H₅⁴⁺ as an irregular cluster: a lower bound from the local energy, built term by term

An electron moves around these fixed nuclei, with positions (x, y, z) in bohr:
  1: charge 1 at (4.2, 0.4, −0.2)
  2: charge 1 at (0.5, 1.6, 0.4)
  3: charge 1 at (−0.2, −2.5, 0.8)
  4: charge 1 at (−1.4, −0.7, −1.3)
  5: charge 1 at (−3.1, 1.2, 0.3)
E is the ground-state energy. In atomic units, without the constant repulsion between the nuclei, H = −∇²/2 + V, where V is the sum over the nuclei of −(charge)/(distance from the nucleus). Write Δ for ∇².
A variational calculation with many Gaussians gives E ≈ −1.7326 (computed). The task is to prove a lower bound without a basis set.

Terms that are alike share a coefficient, and are written as sums:
  Σ is over all the nuclei
  Σ_A is over nucleus 1
  Σ_B is over nucleus 2
  Σ_C is over nucleus 3
  Σ_D is over nucleus 4
  Σ_F is over nucleus 5
  Σ_L is over the pair (4, 5), 3.0 apart
  Σ_M is over the pair (2, 4), 3.4 apart
  Σ_O is over the pair (1, 2), 3.9 apart
Inside a sum, a is the electron's distance from the first nucleus and b from the second. So |∇a| = 1 and Δa = 2/a, and c = ∇a·∇b is the cosine of the angle between the directions to the two nuclei. Also r² = x² + y² + z².

The local energy of φ = exp(−S) is
  W = Hφ/φ = V + ΔS/2 − |∇S|²/2.
For any state ψ, integration by parts gives ⟨ψ|H − W|ψ⟩ = ∫|∇ψ − ψ∇φ/φ|²/2 ≥ 0, so E ≥ inf W (Barta's inequality). Here S must be finite inside the region. It may have cusps, but no kink across a surface, which would add a delta function to W. W is concave in the coefficients of S, so optimizing them is a convex problem with one constraint for each configuration, and only a few constraints are active. Adding a multiple of f to S changes W at the rate Δf/2 − ∇S·∇f. It can raise the best bound by at most its coefficient times the sum of these rates, weighted by the active constraints' Lagrange multipliers. Limits are for ε → 0⁺. Where W diverges, the constraint is that its leading coefficient is not negative, and the rates are those of that coefficient. The rates use the printed coefficients. Multipliers and optimized values are only computed. The multipliers add up to 1, apart from those where W diverges, and negligible ones are left out. “Proved” means that W ≥ the bound was verified for all configurations by interval arithmetic on boxes, with 1/r as a coordinate far away, and with each pole bounded through its coefficient. Proved bounds are rounded down, and the gaps and their percentages come from the bounds and E as printed.

Start with S = α Σ_A(a) + β Σ_B(a) + γ Σ_C(a) + δ Σ_D(a) + η Σ_F(a), a product of orbitals on all the nuclei. W's poles at the nuclei must not be negative, so α ≥ 1, β ≥ 1, γ ≥ 1, δ ≥ 1 and η ≥ 1. But far away all the ∇a are parallel, so |∇S|² tends to at least 25, and the best bound is only −25/2. S needs each cusp only near its own nucleus.

Each new term comes from a scan of simple ones, with additive constants sized from the variational calculation. Every candidate in turn is added, with all the coefficients roughly optimized, and one is picked by how close its bound comes to the computed E, with a penalty for a long formula. The other candidates shown are sampled afterwards, favouring those that gain, but leaving out any that beat it or nearly tie. Pairs of the candidates shown are tried too, though some may be skipped. A pair is kept only if it looks clearly better than those tried that include the term picked and have no tiny coefficient. The search also tries dropping a term that it added earlier. These tries are reported only when they are adopted.

Round 1. About 390 candidates are tried for a term ζf, including these:
  f = ln(Σ(exp(−0.8a))), for which, with m for the sum, ∇m = Σ((−0.8 exp(−0.8a))∇a), Δm = Σ((0.64 − 1.6/a) exp(−0.8a)) and Δf = Δm/m − |∇m|²/m².
  f = xyz/(2 + r²)², Δf = 24r²xyz/(2 + r²)⁴ − 36xyz/(2 + r²)³.
  f = Σ_O(1/(a + b)), Δf = Σ_O(−2/(a(a + b)²) − 2/(b(a + b)²) + 4(1 + c)/(a + b)³).
  f = xyz/(5 + r²)², Δf = 24r²xyz/(5 + r²)⁴ − 36xyz/(5 + r²)³.
  f = Σ_M(ln(5 + (a − b)²)), Δf = Σ_M(4(a − b)/(a(5 + (a − b)²)) − 4(a − b)/(b(5 + (a − b)²)) + 4(1 − c)/(5 + (a − b)²) + 8(a − b)²(c − 1)/(5 + (a − b)²)²).
  f = z/(5 + r²)², Δf = 24r²z/(5 + r²)⁴ − 20z/(5 + r²)³.
  f = Σ_O(ab/(0.5 + a + b)), Δf = Σ_O(2a/(b(0.5 + a + b)) + 2b/(a(0.5 + a + b)) + 2c/(0.5 + a + b) − 2a(2 + c)/(0.5 + a + b)² − 2b(2 + c)/(0.5 + a + b)² + 4ab(1 + c)/(0.5 + a + b)³).
With all the coefficients optimized again:
  f | best ζ | bound
  ln(Σ(exp(−0.8a))) | −1.4 | −1.82
  xyz/(2 + r²)² | no gain (meaning under about 1% of what is left to gain)
  Σ_O(1/(a + b)) | −28 | −11.29
  xyz/(5 + r²)² | no gain
  Σ_M(ln(5 + (a − b)²)) | −3.0 | −4.41
  z/(5 + r²)² | no gain
  Σ_O(ab/(0.5 + a + b)) | 2.8 | −6.90
Keep ln(Σ(exp(−0.8a))), so that S = α Σ_A(a) + β Σ_B(a) + γ Σ_C(a) + δ Σ_D(a) + η Σ_F(a) + ζ ln(Σ(exp(−0.8a))).
With ζ = −1.44, η = 0.03, δ = 0.13, γ = 0.06, β = 0.11 and α = −0.02, E ≥ −1.825 is proved, which leaves a gap of 0.092 to the computed E.
At the optimum, the active constraints are:
  (1) (−1.25, −0.35, 0.07), 1.4 from nucleus 4: multiplier 0.56
  (2) (−1.76, −0.98, −1.7), 0.61 from nucleus 4: multiplier 0.23
  (3) (1.07, 1.99, 0.59), 0.72 from nucleus 2: multiplier 0.21

Round 2. About 380 candidates are tried for a term κf, including these:
  f = ln(Σ_A(exp(−a)) + Σ_B(exp(−a)) + Σ_C(exp(−a)) + 0.5 Σ_D(exp(−a)) + Σ_F(exp(−a))).
  f = ln(Σ_A(exp(−a)) + Σ_B(exp(−a)) + Σ_C(exp(−a)) + 1.5 Σ_D(exp(−a)) + Σ_F(exp(−a))).
  f = x²/(2 + r²), Δf = 2/(2 + r²) − 14x²/(2 + r²)² + 8r²x²/(2 + r²)³.
  f = Σ_D(√(0.5 + a²)), Δf = Σ_D(3/√(0.5 + a²) − a²/((0.5 + a²)√(0.5 + a²))).
  f = Σ_M(1/(a² + b²)), Δf = Σ_M(−12/(a² + b²)² + 8a²/(a² + b²)³ + 8b²/(a² + b²)³ + 16abc/(a² + b²)³).
  f = Σ_M(1/(5 + ab)), Δf = Σ_M(−2a/(b(5 + ab)²) − 2b/(a(5 + ab)²) − 2c/(5 + ab)² + 2a²/(5 + ab)³ + 2b²/(5 + ab)³ + 4abc/(5 + ab)³).
  f = ln(Σ_A(exp(−2a)) + Σ_B(exp(−2a)) + 2 Σ_C(exp(−2a)) + Σ_D(exp(−2a)) + Σ_F(exp(−2a))).
With all the coefficients optimized again:
  f | rates at (1), (2), (3) | weighted sum | best κ | bound
  ln(Σ_A(exp(−a)) + Σ_B(exp(−a)) + Σ_C(exp(−a)) + 0.5 Σ_D(exp(−a)) + Σ_F(exp(−a))) | 0.079, −0.011, 0.025 | 0.047 | 0.79 | −1.792
  ln(Σ_A(exp(−a)) + Σ_B(exp(−a)) + Σ_C(exp(−a)) + 1.5 Σ_D(exp(−a)) + Σ_F(exp(−a))) | 0.026, −0.20, 0.055 | −0.020 | −0.47 | −1.819
  x²/(2 + r²) | −0.33, −0.049, −0.11 | −0.22 | −0.032 | −1.818
  Σ_D(√(0.5 + a²)) | 0.29, 0.52, −1.0 | 0.072 | 0.064 | −1.820
  Σ_M(1/(a² + b²)) | −0.026, 0.040, 0.039 | 0.0028 | no gain
  Σ_M(1/(5 + ab)) | −0.0023, 0.021, 0.038 | 0.012 | 0.82 | −1.815
  ln(Σ_A(exp(−2a)) + Σ_B(exp(−2a)) + 2 Σ_C(exp(−2a)) + Σ_D(exp(−2a)) + Σ_F(exp(−2a))) | 0.54, −0.61, −0.13 | 0.13 | 0.020 | −1.822
Keep ln(Σ_A(exp(−a)) + Σ_B(exp(−a)) + Σ_C(exp(−a)) + 0.5 Σ_D(exp(−a)) + Σ_F(exp(−a))), so that S = α Σ_A(a) + β Σ_B(a) + γ Σ_C(a) + δ Σ_D(a) + η Σ_F(a) + ζ ln(Σ(exp(−0.8a))) + κ ln(Σ_A(exp(−a)) + Σ_B(exp(−a)) + Σ_C(exp(−a)) + 0.5 Σ_D(exp(−a)) + Σ_F(exp(−a))).
With κ = 0.8, ζ = −2.55, η = 0.02, δ = 0.067, γ = 0.03, β = 0.09 and α = 0.006, E ≥ −1.795 is proved, which leaves a gap of 0.062.

Round 3. About 370 candidates are tried for a term νf, including these:
  f = (x³ − 3xy²)/(5 + r²)³, Δf = −54x³/(5 + r²)⁴ + 162xy²/(5 + r²)⁴ + 48r²x³/(5 + r²)⁵ − 144r²xy²/(5 + r²)⁵.
  f = Σ_M(1/(5 + ab)).
  f = ln(Σ_A(exp(−a)) + 0.5 Σ_B(exp(−a)) + Σ_C(exp(−a)) + Σ_D(exp(−a)) + Σ_F(exp(−a))).
  f = Σ_L((a − b)²/(a + b)²), Δf = Σ_L(4(a − b)/(a(a + b)²) − 4(a − b)/(b(a + b)²) + 4(1 − c)/(a + b)² − 4(a − b)²/(a(a + b)³) − 4(a − b)²/(b(a + b)³) + 12(1 + c)(a − b)²/(a + b)⁴).
  f = Σ_L(a/(a + b)), Δf = Σ_L(2/(a(a + b)) − 2(2 + c)/(a + b)² − 2a/(b(a + b)²) + 4a(1 + c)/(a + b)³).
  f = ln(0.5 Σ_A(exp(−0.8a)) + Σ_B(exp(−0.8a)) + Σ_C(exp(−0.8a)) + Σ_D(exp(−0.8a)) + Σ_F(exp(−0.8a))).
With all the coefficients optimized again:
  f | best ν | bound
  (x³ − 3xy²)/(5 + r²)³ | 0.41 | −1.789
  Σ_M(1/(5 + ab)) | 0.82 | −1.784
  ln(Σ_A(exp(−a)) + 0.5 Σ_B(exp(−a)) + Σ_C(exp(−a)) + Σ_D(exp(−a)) + Σ_F(exp(−a))) | 0.28 | −1.786
  Σ_L((a − b)²/(a + b)²) | 0.017 | −1.791
  Σ_L(a/(a + b)) | −0.16 | −1.790
  ln(0.5 Σ_A(exp(−0.8a)) + Σ_B(exp(−0.8a)) + Σ_C(exp(−0.8a)) + Σ_D(exp(−0.8a)) + Σ_F(exp(−0.8a))) | −2.3 | −1.785
Keep Σ_M(1/(5 + ab)), so that S = α Σ_A(a) + β Σ_B(a) + γ Σ_C(a) + δ Σ_D(a) + η Σ_F(a) + ζ ln(Σ(exp(−0.8a))) + κ ln(Σ_A(exp(−a)) + Σ_B(exp(−a)) + Σ_C(exp(−a)) + 0.5 Σ_D(exp(−a)) + Σ_F(exp(−a))) + ν Σ_M(1/(5 + ab)).
With ν = 0.8, κ = 0.8, ζ = −2.6, η = 0.02, δ = 0.083, γ = 0.03, β = 0.12 and α = −0.011, E ≥ −1.786 is proved, which leaves a gap of 0.053.

So far, S = −0.011 Σ_A(a) + 0.12 Σ_B(a) + 0.03 Σ_C(a) + 0.083 Σ_D(a) + 0.02 Σ_F(a) − 2.6 ln(Σ(exp(−0.8a))) + 0.8 ln(Σ_A(exp(−a)) + Σ_B(exp(−a)) + Σ_C(exp(−a)) + 0.5 Σ_D(exp(−a)) + Σ_F(exp(−a))) + 0.8 Σ_M(1/(5 + ab))
gives E ≥ −1.786. The gap is 3.1% of the binding energy, −E.

The search went further. Those steps are left out, as each gained little or was not proved, but they did lead to a better bound. The best one proved is E ≥ −1.767, which leaves a gap of 0.034, and comes from
  S = 0.04 Σ_A(a) + 0.06 Σ_B(a) + 0.028 Σ_C(a) + 0.07 Σ_D(a) + 0.04 Σ_F(a) − 4.4 ln(Σ(exp(−0.8a))) + 0.88 ln(Σ_A(exp(−a)) + Σ_B(exp(−a)) + Σ_C(exp(−a)) + 0.5 Σ_D(exp(−a)) + Σ_F(exp(−a))) + 0.9 Σ_M(1/(5 + ab)) + 0.3 ln(Σ_A(exp(−a)) + 0.5 Σ_B(exp(−a)) + Σ_C(exp(−a)) + Σ_D(exp(−a)) + Σ_F(exp(−a))) + 1.3 ln(2 Σ_A(exp(−0.8a)) + Σ_B(exp(−0.8a)) + Σ_C(exp(−0.8a)) + Σ_D(exp(−0.8a)) + Σ_F(exp(−0.8a))) − 0.0002 Σ_M((a − b)⁴).